Bound states of a network with eight attractive vertices and three leads

The wires are DG, DI, FI, IJ of length 1; BE, EH, KL of length 2; AB, AC, BD, CF, HK, JL of length 3. Half-infinite leads start at D, I and L. A continuous ψ has the energy ∫ψ′² + Σαψ(vertex)², with α = −1 at A, C, E, F, H, I, J and K; α = 0 at B, D, G and L. Count the levels λ = −κ² below the continuum, and bound them.

Bounds on λ and κ are rounded outwards (lower ones down, upper ones up), and for the supersolution κ coth κℓ is rounded down and κ/sinh κℓ up. Percentages and factors come from the printed bounds, and are rounded up.

For given vertex values, named after the vertices, the least energy is approached with ψ linear on the wires and nearly constant on the leads:

−A²/3 + 7B²/6 − C²/3 + 7D²/3 + F²/3 + G² − H²/6 + 2I² + J²/3 − K²/6 + 5L²/6 − 2AB/3 − 2AC/3 − 2BD/3 − BE − 2CF/3 − 2DG − 2DI − EH − 2FI − 2HK/3 − 2IJ − 2JL/3 − KL
= (G − D)² − (1/3)(A + B + C)² + (4/3)(D − B/4 − 3I/4)² + (1/3)(F − C − 3I)² − (1/3)(C − B + 3I)² + (7/4)(B − 2E/7 − 5I/7)² − (1/7)(E + 7H/2 + 5I/2)² + (19/12)(H + 15I/19 − 4K/19)² + (5/19)(I − 19J/5 + K)² − (52/15)(J − 15K/52 + 5L/52)² − (11/52)(K + 31L/11)² + (28/11)L².

With five negative squares, there are exactly five negative levels.

Cutting every wire at its midpoint lowers all levels, and forcing ψ = 0 at a vertex's neighbours raises the lowest. Either way, each attractive vertex is left at the centre of a star, whose κ solves one equation.

vertex | cut star | pinned star
A, C | κ[2 tanh(3κ/2)] = 1, κ ≤ 0.661 | κ[2 coth(3κ)] = 1, κ ≥ 0.429
E | κ[2 tanh(κ)] = 1, κ ≤ 0.772 | unbound: Σ1/ℓ = 1 ≥ 1
F, J | κ[tanh(κ/2) + tanh(3κ/2)] = 1, κ ≤ 0.816 | unbound: Σ1/ℓ = 4/3 ≥ 1
H, K | κ[tanh(κ) + tanh(3κ/2)] = 1, κ ≤ 0.714 | κ[coth(2κ) + coth(3κ)] = 1, κ ≥ 0.323
I | κ[1 + 3 tanh(κ/2)] = 1, κ ≤ 0.553 | unbound: Σ1/ℓ = 3 ≥ 1

So −0.666 ≤ λ₁ ≤ −0.184.

For given vertex values, the least energy plus κ²∫ψ² is a quadratic form. Its matrix Q has the diagonal α + κ×(leads) + Σκ coth κℓ and the off-diagonals −κ/sinh κℓ. At κ = 0.66, (κ coth κℓ, κ/sinh κℓ) is (1.141, 0.931) for ℓ = 1; (0.761, 0.380) for ℓ = 2; (0.685, 0.186) for ℓ = 3. Rounded down and applied to (13, 10, 15, 5, 44, 15, 5, 50, 10, 13, 26, 6), Q gives

A: 0.370×13 − 0.186×(10 + 15) = 0.16
B: 2.131×10 − 0.186×(13 + 5) − 0.380×44 = 1.242
C: 0.370×15 − 0.186×(13 + 15) = 0.342
D: 3.627×5 − 0.186×10 − 0.931×(5 + 10) = 2.31
E: 0.522×44 − 0.380×(10 + 50) = 0.168
F: 0.826×15 − 0.186×15 − 0.931×10 = 0.29
G: 1.141×5 − 0.931×5 = 1.05
H: 0.446×50 − 0.380×44 − 0.186×26 = 0.744
I: 3.083×10 − 0.931×(5 + 15 + 13) = 0.107
J: 0.826×13 − 0.931×10 − 0.186×6 = 0.312
K: 0.446×26 − 0.186×50 − 0.380×6 = 0.016
L: 2.106×6 − 0.186×13 − 0.380×26 = 0.338

Such a positive vector with no negative row (a supersolution) makes Q positive semidefinite, so λ₁ ≥ −0.4356. In general Q has one negative pivot for each level below −κ². Take the pivots from A to L.

At κ = 0.653 they are 0.359, 2.02, 0.256, 3.59, 0.439, 0.679, 0.896, 0.103, 1.47, 0.225, 0.089, 0.061, and at 0.652 the negative one is L's −0.37, so −0.4265 ≤ λ₁ ≤ −0.4251.
At κ = 0.625 they are 0.310, 1.92, 0.178, 3.51, 0.390, 0.563, 0.876, 0.00037, −9.04, 0.879, 0.174, 1.21, and at 0.624 the negative ones are H's −0.0037 and K's −0.046, so −0.3907 ≤ λ₂ ≤ −0.3893.
At κ = 0.535 they are 0.160, 1.52, −0.218, 3.28, 0.275, 0.874, 0.815, −0.393, 1.49, 0.063, 0.353, 0.071, and at 0.534 the negative ones are C's −0.23, H's −0.40 and L's −0.11, so −0.2863 ≤ λ₃ ≤ −0.2851.
At κ = 0.409 they are −0.028, 4.02, 0.931, 2.96, 0.082, 0.393, 0.724, −2.86, 0.181, −4.68, 0.120, 0.012, and at 0.408 the negative ones are A's −0.030, H's −2.9, J's −5.1 and L's −0.015, so −0.16729 ≤ λ₄ ≤ −0.16646.
At κ = 0.244 they are −0.218, 1.75, 0.104, 2.57, −0.197, 0.148, 0.652, −4.03, 2.97, 0.081, −0.389, 0.034, and at 0.243 the negative ones are A's −0.22, E's −0.20, H's −4.3, K's −0.42 and L's −0.048, so −0.05954 ≤ λ₅ ≤ −0.05904.

Against those upper bounds, κ² of the deepest cut stars overstates the binding energies by at most 57%, 72%, a factor of 2.1, a factor of 3.1 and a factor of 8.7, and the supersolution, with κ set just above the numerical ground state's, overstates the first by at most 2.5%.

With R the inverse of the zero-energy form's matrix, changing one α by −1/Rᵥᵥ makes that form singular, and a level passes through zero.

vertex | α | Rᵥᵥ | the count becomes
A | −1 | −111/28 | 4 for α ≥ −83/111 ≈ −0.748
B | 0 | 9/28 | 6 for α < −28/9 ≈ −3.11
C | −1 | −24/7 | 4 for α ≥ −17/24 ≈ −0.708
D | 0 | 15/28 | 6 for α < −28/15 ≈ −1.87
E | −1 | −1/4 | 4 for α ≥ 3
F | −1 | 9/28 | 6 for α < −37/9 ≈ −4.11
G | 0 | 43/28 | 6 for α < −28/43 ≈ −0.651
H | −1 | 9/28 | 6 for α < −37/9 ≈ −4.11
I | −1 | −1/4 | 4 for α ≥ 3
J | −1 | −5/14 | 4 for α ≥ 9/5
K | −1 | −45/28 | 4 for α ≥ −17/45 ≈ −0.378
L | 0 | 11/28 | 6 for α < −28/11 ≈ −2.55